Finite-size gap criteria for a 6-state chain with a matrix-product ground state

On an infinite chain with the states |0⟩, |1⟩, |2⟩, |3⟩, |4⟩, |5⟩, Ω has amplitudes ⋯A(s₁)A(s₂)⋯, where
A(0) = [[0,0,0], [1,0,0], [0,0,0]]
A(1) = [[0,1,0], [0,0,0], [1,0,0]]
A(2) = [[0,0,0], [1,0,0], [0,1,0]]
A(3) = [[0,0,0], [0,2,0], [0,0,0]]
A(4) = [[0,0,1], [1,0,0], [0,0,0]]
A(5) = [[0,0,0], [0,0,1], [0,0,0]]
In H = Σhᵢ, each h projects 2 adjacent sites on the kernel of their density matrix in Ω. Bound the bulk gap Δ.

All bounds are rounded outwards (lower ones down, upper ones up). The percentage width comes from the printed bounds, as does the percentage after “at least”, which is rounded down.

The entries of A(s₁)A(s₂) give the 2-site states that occur in Ω:
(1,1): |10⟩ + |12⟩ + |14⟩ + |41⟩
(1,2): 2|13⟩ + |42⟩
(1,3): |15⟩
(2,1): 2|30⟩ + 2|32⟩ + 2|34⟩ + |51⟩
(2,2): |01⟩ + |21⟩ + 4|33⟩ + |41⟩ + |52⟩
(2,3): |04⟩ + |24⟩ + 2|35⟩ + |44⟩
(3,1): |20⟩ + |22⟩ + |24⟩
(3,2): |11⟩ + 2|23⟩
(3,3): |14⟩ + |25⟩
They span 9 of 36 dimensions. Products of length 2 span all 3×3 matrices and 3 sites have exactly 9 zero-energy states. So on any longer stretch those differ only by their end indices, and Ω is the infinite chain's only one. The range of h is the orthogonal complement, spanned by these orthogonal vectors (squared norms in brackets):
φ₁ = |00⟩ (1); φ₂ = |02⟩ (1); φ₃ = |03⟩ (1); φ₄ = |05⟩ (1); φ₅ = |31⟩ (1); φ₆ = |40⟩ (1); φ₇ = |43⟩ (1); φ₈ = |45⟩ (1); φ₉ = |50⟩ (1); φ₁₀ = |53⟩ (1); φ₁₁ = |54⟩ (1); φ₁₂ = |55⟩ (1)
φ₁₃ = |01⟩ − |21⟩ (2); φ₁₄ = |10⟩ − |12⟩ (2); φ₁₅ = |14⟩ − |25⟩ − |41⟩ + |52⟩ (4); φ₁₆ = |10⟩ + |12⟩ − |14⟩ + |25⟩ − |41⟩ + |52⟩ (6); φ₁₇ = 2|01⟩ + 2|21⟩ − |33⟩ (9); φ₁₈ = 2|01⟩ + 6|10⟩ + 6|12⟩ + 3|14⟩ + 2|21⟩ − 3|25⟩ + 8|33⟩ − 15|41⟩ − 21|52⟩ (828)
φ₁₉ = |04⟩ − |44⟩ (2); φ₂₀ = |20⟩ − |22⟩ (2); φ₂₁ = |04⟩ − |35⟩ + |44⟩ (3); φ₂₂ = |04⟩ + 3|20⟩ + 3|22⟩ − 6|24⟩ + 2|35⟩ + |44⟩ (60)
φ₂₃ = 2|11⟩ − |23⟩ (5)
φ₂₄ = |13⟩ − 2|42⟩ (5)
φ₂₅ = |30⟩ − |32⟩ (2); φ₂₆ = |34⟩ − 2|51⟩ (5); φ₂₇ = 5|30⟩ + 5|32⟩ − 8|34⟩ − 4|51⟩ (130)

H² is H plus anticommutators, and only those of overlapping terms can be negative. Projectors obey {h₁,h₂} ≥ −c(h₁ + h₂), where c² is the largest eigenvalue x < 1 of h₁h₂. Its distinct blocks with such an x above 0, with the inner products of the unnormalized vectors:
On the 56 states connected to |001⟩ h₁ and h₂ have ranks 40 and 41; x = 0.4858
On the 56 states connected to |004⟩ h₁ and h₂ have ranks 39 and 39; x = 0.4846
On the 51 states connected to |011⟩ h₁ and h₂ have ranks 35 and 35; x = 0.4925
φ₅|1⟩, φ₁₁|2⟩, φ₂₅|3⟩, φ₂₆|3⟩, φ₂₇|3⟩ against |3⟩φ₃, |3⟩φ₇, |3⟩φ₂₃, |5⟩φ₂₄: [[0,0,2,0], [0,0,0,−2], [1,0,1,0], [0,1,0,−2], [5,−8,−5,−4]]; (13x − 4)(x − 1)³ = 0; x = 4/13
So c ≤ 0.702: H² ≥ (1 − 2c)H has coefficient −0.404 and fails.

Finite-size criteria. Let εₘ be the least nonzero level of m consecutive terms. Here ε₃ ≥ 0.2856, so for weights wⱼ the translates of (Σwⱼhⱼ)² sum to at least ε₃(Σwⱼ)²H/3, by Cauchy–Schwarz. That sum counts the products of terms n apart with weight qₙ = Σwⱼwⱼ₊ₙ. Compared with q₁H², it lacks only products of commuting terms, which are ≥ 0, and h² = h bounds its excess.
Knabe's flat weights: w = (1, 1, 1), q = (3, 2, 1), so 2H² + H ≥ (3²/3)·0.2856H, which is empty unless ε₃ > 1/3.
Gosset and Mozgunov's j(m + 1 − j): w = (3, 4, 3), q = (34, 24, 9), so 24H² + 10H ≥ (10²/3)·0.2856H, which is empty unless ε₃ > 3/10.

The transfer map E(X) = ΣA(s)XA(s)ᵀ is [[0,1,1], [3,4,1], [1,1,0]] on X₁₁,X₂₂,X₃₃ and [[0,0,1], [1,0,0], [1,0,0]] on X₁₂,X₂₃,X₃₁ (likewise transposed). From (x + 1)³x³(x − 1)²(x − 5) = 0 its top eigenvalue is λ = 5, with left eigenvector L = diag(2, 3, 1) and right R = diag(1, 4, 1). The next in modulus is 1, so the correlation length is 0.621.

Upper bound. Superpose, with phases zˣ = e^(ikx), the states in which site x has B in place of A, where B(0) = e₁₁, B(1) = 2e₂₁ + 3e₃₂, B(2) = e₁₁ + 2e₂₂, B(3) = 2e₁₂, B(4) = 3e₃₃, B(5) = 0 in matrix units eᵢⱼ. A term of H feels only the copies with B under it, and each φ with N ≠ 0 contributes:
φ | N = ⟨φ|BA + zAB⟩ | tr(N†LNR)/‖φ‖²
φ₁ | ze₂₁ | 3
φ₂ | ze₂₁ | 3
φ₃ | 2ze₂₂ | 48
φ₅ | 4ze₂₁ | 48
φ₆ | ze₂₁ | 3
φ₇ | 2ze₂₂ | 48
φ₁₁ | 3ze₂₃ | 27
φ₁₃ | −2ze₃₁ | 2
φ₁₄ | −2ze₁₂ | 16
φ₁₅ | −3ze₁₂ | 18
φ₁₆ | −ze₁₂ + 2ze₃₁ | 2
φ₁₇ | 4ze₃₁ | 16/9
φ₁₈ | (36−33z)e₁₂ + 16ze₃₁ | 4834/207 − (528/23) cos k
φ₁₉ | (1−3z)e₁₃ | 10 − 6 cos k
φ₂₀ | −2ze₃₂ | 8
φ₂₁ | (−1+3z)e₁₃ | 20/3 − 4 cos k
φ₂₂ | (−1+3z)e₁₃ + 6ze₂₁ + 6ze₃₂ | 68/15 − (1/5) cos k
φ₂₃ | 4ze₁₁ − 2ze₂₂ | 16
φ₂₄ | −2ze₂₁ + 2ze₃₂ | 28/5
φ₂₅ | −4ze₂₂ | 96
φ₂₆ | 2e₁₁ − 6ze₂₂ | 88
φ₂₇ | 4e₁₁ + 8ze₂₂ | 80/13
The sum 484.08 − (3813/115) cos k, over λ²tr(LR) = 375, is the energy per site: 1.202 at k = 0. Copies 0,1,2,3 sites apart overlap by 47/25, 54/125, 9/125, 54/3125, and the Fourier sum of all overlaps is the squared norm per site, 293/100. So Δ ≤ 0.411. The single mode Σₓe^(ikx)(Oₓ − ⟨O⟩)Ω with O = |2⟩⟨3| and k = 0 gives 0.874. Optimizing B on 1, 2 sites (45, 270 parameters, 0.1 s) gives Δ ≤ 0.370, 0.3627 at k = π.

The lower bounds from each length follow, but no length makes a finite-size criterion positive. A semidefinite program also finds a γ for which H² − γH splits into positive m-term pieces and positive distant products, so Δ ≥ γ.
m | largest matrix | εₘ ≥ | unknowns in the program | γ | seconds
2 | 56 | 0.2982 | 51 | 0.203 | 0.2
3 | 386 | 0.2856 | 4124 | 0.3537 | 40

So 0.3537 ≤ Δ ≤ 0.3627, a width of 2.5% of the upper bound. The level ε₃ ≤ 0.2857, with 47, 50, 3% of its energy on successive terms, lies at least 19% below Δ: the ends put it inside the bulk gap.

Multiplying A(1) by t and rebuilding h gives these brackets, from γ on 2 terms and B on 1 site:
t | correlation length | Δ
1/3 | 0.565 | 0.149 to 0.413
1/2 | 0.524 | 0.225 to 0.403
1 | 0.621 | 0.203 to 0.370
2 | 1.00 | 0 to 0.261
3 | 0.928 | 0 to 0.141